Density-matrix bounds for quartet TcH₂ as the Tc–H1 bond stretches, (9e, 8o)

The model geometry, chosen for the quartet, is C2v, with these bond lengths in Å: each Tc–H 1.63. Angle: H1–Tc–H2 98°. From there Tc–H1 is set to r = 1.4, 1.63, 2, 2.4, 2.8, 3.3 and 4.1 Å, the pieces moving rigidly. At each point H is the Coulomb Hamiltonian of 9 electrons in the 8 natural orbitals of a ⁴A′ CASSCF/def2-SVP (core potential on Tc) solution, with 4 inner orbitals (3 a′, 1 a″) kept full. This finite model is defined by its integrals in double precision, and its lower bounds say nothing about the continuum.

Orbitals at 1.63 Å (Cs labels; main atomic weights):
1 (a′): Tc 4d
2 (a′): σ(Tc–H); H 1s 70%, Tc 5s 15%
3 (a′): σ(Tc–H); H 1s 56%, Tc 4d 43%
4 (a″), 5 (a″): Tc 4d
6 (a′): on Tc; Tc 4d 83%, Tc 5s 15%
7 (a′): σ*(Tc–H); Tc 4d 53%, H 1s 43%
8 (a′): σ*(Tc–H); Tc 5s 58%, H 1s 25%

E(r) is H's lowest quartet eigenvalue, in millihartree (mEh) from −81.140 hartree. The correlation energy will mean its depth below Φ, the high-spin determinant of these orbitals with most weight in that state. How do the lower bounds hold up along this path, and what do they prove about its shape?

Energy bounds are rounded outwards (lower ones down, upper ones up). The gaps and percentages that follow come from the printed numbers.

⟨H⟩ is linear in the one- and two-electron density matrices (the moments), so its minimum under conditions that every state obeys is a lower bound, here certified in interval arithmetic. The minimizing moments are called the optimum. With annihilators a, occupations n = a†a and their total N, ⟨B†B⟩ ≥ 0 for any linear combination B of monomials aa (D), a†a† (Q) or a†a (G). For aaa (T1) or a†aa (T2), the three-electron terms cancel in ⟨B†B + BB†⟩ ≥ 0. T2′ is ⟨B†B + CC†⟩ ≥ 0, where C is of type a†aa and B adds single annihilators to it. The moments are averaged over the quartet (Ψ's below, too), and obey the sum rules ⟨S²⟩ = 15/4 and ⟨X(N − 9)⟩ = 0 for X = 1 or a†a.

Full CI gives the trial state Ψ (⁴A′), which is numerically exact, so the gaps below are the lower bounds' own slack.
r | natural occupations | weight of Φ | correlation energy | E ≤
1.4 Å | 2.00 1.97 1.94 1.00 1.00 1.00 0.06 0.03 | 0.95 | 48.6 | −24.529
1.63 Å | 2.00 1.96 1.93 1.00 1.00 1.00 0.07 0.04 | 0.94 | 51.3 | −51.315
2 Å | 1.99 1.95 1.90 1.00 1.00 1.00 0.10 0.05 | 0.91 | 57.9 | −39.488
2.4 Å | 1.99 1.94 1.80 1.00 1.00 1.00 0.20 0.06 | 0.84 | 72.8 | −11.954
2.8 Å | 2.00 1.94 1.57 1.00 1.00 1.00 0.43 0.06 | 0.68 | 106 | 7.94
3.3 Å | 2.00 1.94 1.28 1.00 1.00 1.00 0.72 0.06 | 0.47 | 160 | 17.183
4.1 Å | 2.00 1.94 1.10 1.00 1.00 1.00 0.90 0.06 | 0.35 | 215 | 19.93
At 3.3 Å and 4.1 Å, Φ is a poor reference. It may lie well above the Hartree–Fock determinant, which would make the relative gaps there look smaller.

Lower bounds, with each gap as a share of the correlation energy:
r | DQ | DQG | DQG+T1 | DQG+T1+T2′
1.4 Å | −218.5 (399%) | −38.64 (29%) | −29.64 (11%) | −24.997 (0.96%)
1.63 Å | −275 (436%) | −66.42 (29%) | −57.98 (13%) | −51.968 (1.3%)
2 Å | −326 (495%) | −56.48 (29%) | −48.47 (16%) | −40.565 (1.9%)
2.4 Å | −391 (521%) | −32.3 (28%) | −24.53 (17%) | −13.817 (2.6%)
2.8 Å | −429 (412%) | −14.8 (21%) | −7.79 (15%) | 5.32 (2.5%)
3.3 Å | −439 (285%) | −1.96 (12%) | 3.88 (8.3%) | 15.384 (1.1%)
4.1 Å | −444 (216%) | 3.00 (7.9%) | 7.58 (5.7%) | 17.78 (1.0%)
mean seconds | 0.2 | 0.3 | 0.6 | 5.4

Next is the DQG optimum, uncertified. An eigenvalue is the least value of a condition's mean square over B with coefficients of norm 1 (– if above −10⁻⁵). At 2 Å, 2.4 Å, 2.8 Å, 3.3 Å and 4.1 Å another quartet is so close that the optimum may resemble a mixture of states.
r | DQG gap | largest difference from Ψ's occupations | T1 eigenvalue | T2 eigenvalue | gap closed by T1
1.4 Å | 14.111 | 0.021 | −0.017 | −0.021 | 64%
1.63 Å | 15.105 | 0.038 | −0.017 | −0.023 | 56%
2 Å | 16.992 | 0.15 | −0.025 | −0.034 | 47%
2.4 Å | 20.346 | 0.34 | −0.036 | −0.059 | 38%
2.8 Å | 22.74 | 0.48 | −0.042 | −0.082 | 31%
3.3 Å | 19.143 | 0.56 | −0.055 | −0.093 | 31%
4.1 Å | 16.93 | 0.64 | −0.039 | −0.083 | 27%

At 1.63 Å, Ψ has the leading weights |22211100⟩ 0.937, |21111111⟩ 0.018, |22011120⟩ 0.013 (digits are occupations of that point's natural orbitals, in order). The DQG optimum violates T1, for example on orbitals 2, 3 [σ(Tc–H)] and 8 [σ*(Tc–H)]. Take B₁ = a₈↑a₃↓a₃↑ and B₂ = a₈↑a₂↓a₂↑ (braces are anticommutators).
rounded mean of | Ψ | DQG
{B₁†, B₁} = n₃↑n₃↓n₈↑ + (1−n₃↑)(1−n₃↓)(1−n₈↑) = 1 − n₃↑ − n₃↓ − n₈↑ + n₃↑n₃↓ + n₃↑n₈↑ + n₃↓n₈↑ | 0.020 | 0.024
{B₂†, B₂} = n₂↑n₂↓n₈↑ + (1−n₂↑)(1−n₂↓)(1−n₈↑) | 0.007 | 0.001
{B₁†, B₂} = [n₈↑ + (1−n₈↑)]a†₃↑a†₃↓a₂↓a₂↑ = a†₃↑a†₃↓a₂↓a₂↑ | 0.010 | 0.013
In the last column the cross term's size exceeds the Cauchy–Schwarz limit √(0.024×0.001) = 0.005. For B = B₁ − 2B₂, ⟨B†B + BB†⟩ = 0.024 + 4×0.001 − 4×0.013 = −0.024, against 0.008 in Ψ. Alone, this 2×2 block gives E ≥ −66.33, closing 0.6% of the gap.

That optimum also violates T2, for example on orbitals 2 [σ(Tc–H)], 4 [Tc 4d] and 8 [σ*(Tc–H)]. Take B₁ = a†₄↓a₈↑a₂↓ and B₂ = a†₄↑a₈↑a₂↑.
rounded mean of | Ψ | DQG
{B₁†, B₁} = n₂↓(1−n₄↓)n₈↑ + (1−n₂↓)n₄↓(1−n₈↑) = n₄↓ − n₂↓n₄↓ + n₂↓n₈↑ − n₄↓n₈↑ | 0.009 | 0.005
{B₂†, B₂} = n₂↑(1−n₄↑)n₈↑ + (1−n₂↑)n₄↑(1−n₈↑) | 0.010 | −0.001
{B₁†, B₂} = −[n₈↑ + (1−n₈↑)]a†₂↓a†₄↑a₄↓a₂↑ = −a†₂↓a†₄↑a₄↓a₂↑ | 0.000 | −0.008
The last column's −0.001 for B₂ is already impossible, and the cross term makes it worse. For B = B₁ + B₂, ⟨B†B + BB†⟩ = 0.005 − 0.001 − 2×0.008 = −0.012, against 0.019 in Ψ. Alone, this 2×2 block gives E ≥ −66.33, closing 0.6% of the gap.

At 2.8 Å, where the DQG gap is largest in mEh, Ψ has the leading weights |22211100⟩ 0.681, |22111110⟩ 0.147, |22011120⟩ 0.130. The DQG optimum violates T1, for example on orbitals 3 [σ(Tc–H1)] and 7 [σ*(Tc–H1)]. Take B₁ = a₇↑a₃↓a₃↑ and B₂ = a₇↓a₇↑a₃↑.
rounded mean of | Ψ | DQG
{B₁†, B₁} = n₃↑n₃↓n₇↑ + (1−n₃↑)(1−n₃↓)(1−n₇↑) = 1 − n₃↑ − n₃↓ − n₇↑ + n₃↑n₃↓ + n₃↑n₇↑ + n₃↓n₇↑ | 0.002 | 0.041
{B₂†, B₂} = n₃↑n₇↑n₇↓ + (1−n₃↑)(1−n₇↑)(1−n₇↓) | 0.002 | 0.000
{B₁†, B₂} = −[n₃↑n₇↑ − (1−n₃↑)(1−n₇↑)]a†₃↓a₇↓ = (1 − n₃↑ − n₇↑)a†₃↓a₇↓ | 0.000 | 0.026
In the last column B₂ has a mean square of about zero, which by Cauchy–Schwarz leaves no room for such a cross term. For B = B₁ − 2B₂, ⟨B†B + BB†⟩ = 0.041 + 4×0.000 − 4×0.026 = −0.063, against 0.010 in Ψ. Alone, this 2×2 block gives E ≥ −14.4, closing 1.8% of the gap.

That optimum also violates T2, for example on orbitals 3 [σ(Tc–H1)], 4, 6 [Tc 4d] and 7 [σ*(Tc–H1)]. Take B₁ = a†₄↓a₄↑a₃↑, B₂ = a†₆↓a₆↑a₃↑ and B₃ = a†₃↓a₇↑a₃↑.
rounded mean of | Ψ | DQG
{B₁†, B₁} = n₃↑n₄↑(1−n₄↓) + (1−n₃↑)(1−n₄↑)n₄↓ = n₄↓ + n₃↑n₄↑ − n₃↑n₄↓ − n₄↑n₄↓ | 0.485 | 0.415
{B₂†, B₂} = n₃↑n₆↑(1−n₆↓) + (1−n₃↑)(1−n₆↑)n₆↓ | 0.480 | 0.413
{B₃†, B₃} = n₃↑(1−n₃↓)n₇↑ + (1−n₃↑)n₃↓(1−n₇↑) | 0.106 | 0.036
{B₁†, B₂} = [n₃↑ + (1−n₃↑)]a†₄↑a†₆↓a₆↑a₄↓ = a†₄↑a†₆↓a₆↑a₄↓ | 0.166 | 0.123
{B₁†, B₃} = −[n₃↑ + (1−n₃↑)]a†₃↓a†₄↑a₇↑a₄↓ = −a†₃↓a†₄↑a₇↑a₄↓ | −0.138 | −0.120
{B₂†, B₃} = −[n₃↑ + (1−n₃↑)]a†₃↓a†₆↑a₇↑a₆↓ = −a†₃↓a†₆↑a₇↑a₆↓ | −0.146 | −0.132
For B = B₁ + B₂ + 4B₃, the last column gives ⟨B†B + BB†⟩ = 0.415 + 0.413 + 16×0.036 + 2×0.123 − 8×0.120 − 8×0.132 = −0.366, against 0.721 in Ψ. Alone, this 3×3 block gives E ≥ −14.6, closing 0.9% of the gap.

At 4.1 Å, Ψ has the leading weights |22211100⟩ 0.353, |22111110⟩ 0.351, |22011120⟩ 0.260. The DQG optimum violates T1, for example on orbitals 3 [σ(Tc–H1)] and 7 [σ*(Tc–H1)]. Take B₁ = a₇↑a₃↓a₃↑ and B₂ = a₇↓a₇↑a₃↑.
rounded mean of | Ψ | DQG
{B₁†, B₁} = n₃↑n₃↓n₇↑ + (1−n₃↑)(1−n₃↓)(1−n₇↑) = 1 − n₃↑ − n₃↓ − n₇↑ + n₃↑n₃↓ + n₃↑n₇↑ + n₃↓n₇↑ | 0.000 | 0.078
{B₂†, B₂} = n₃↑n₇↑n₇↓ + (1−n₃↑)(1−n₇↑)(1−n₇↓) | 0.000 | 0.026
{B₁†, B₂} = −[n₃↑n₇↑ − (1−n₃↑)(1−n₇↑)]a†₃↓a₇↓ = (1 − n₃↑ − n₇↑)a†₃↓a₇↓ | 0.000 | −0.054
In the last column the cross term's size exceeds the Cauchy–Schwarz limit √(0.078×0.026) = 0.045. For B = B₁ + 2B₂, ⟨B†B + BB†⟩ = 0.078 + 4×0.026 − 4×0.054 = −0.034, against 0.000 in Ψ. Alone, this 2×2 block, the better of two tried, gives E ≥ 3.06, closing 0.4% of the gap.

One point's lower bound and another's upper bound enclose E(4.1 Å) − E(1.63 Å), which the trial energies put at 71.245.
conditions | at least | at most | width over that
DQG | 3.00 − (−51.315) = 54.315 | 19.93 − (−66.42) = 86.35 | 45%
DQG+T1 | 7.58 − (−51.315) = 58.895 | 19.93 − (−57.98) = 77.91 | 27%
DQG+T1+T2′ | 17.78 − (−51.315) = 69.095 | 19.93 − (−51.968) = 71.898 | 3.9%
DQG+T1 proves that 1.63 Å is the lowest of these points in this orbital space, whereas DQG cannot rule out 2 Å.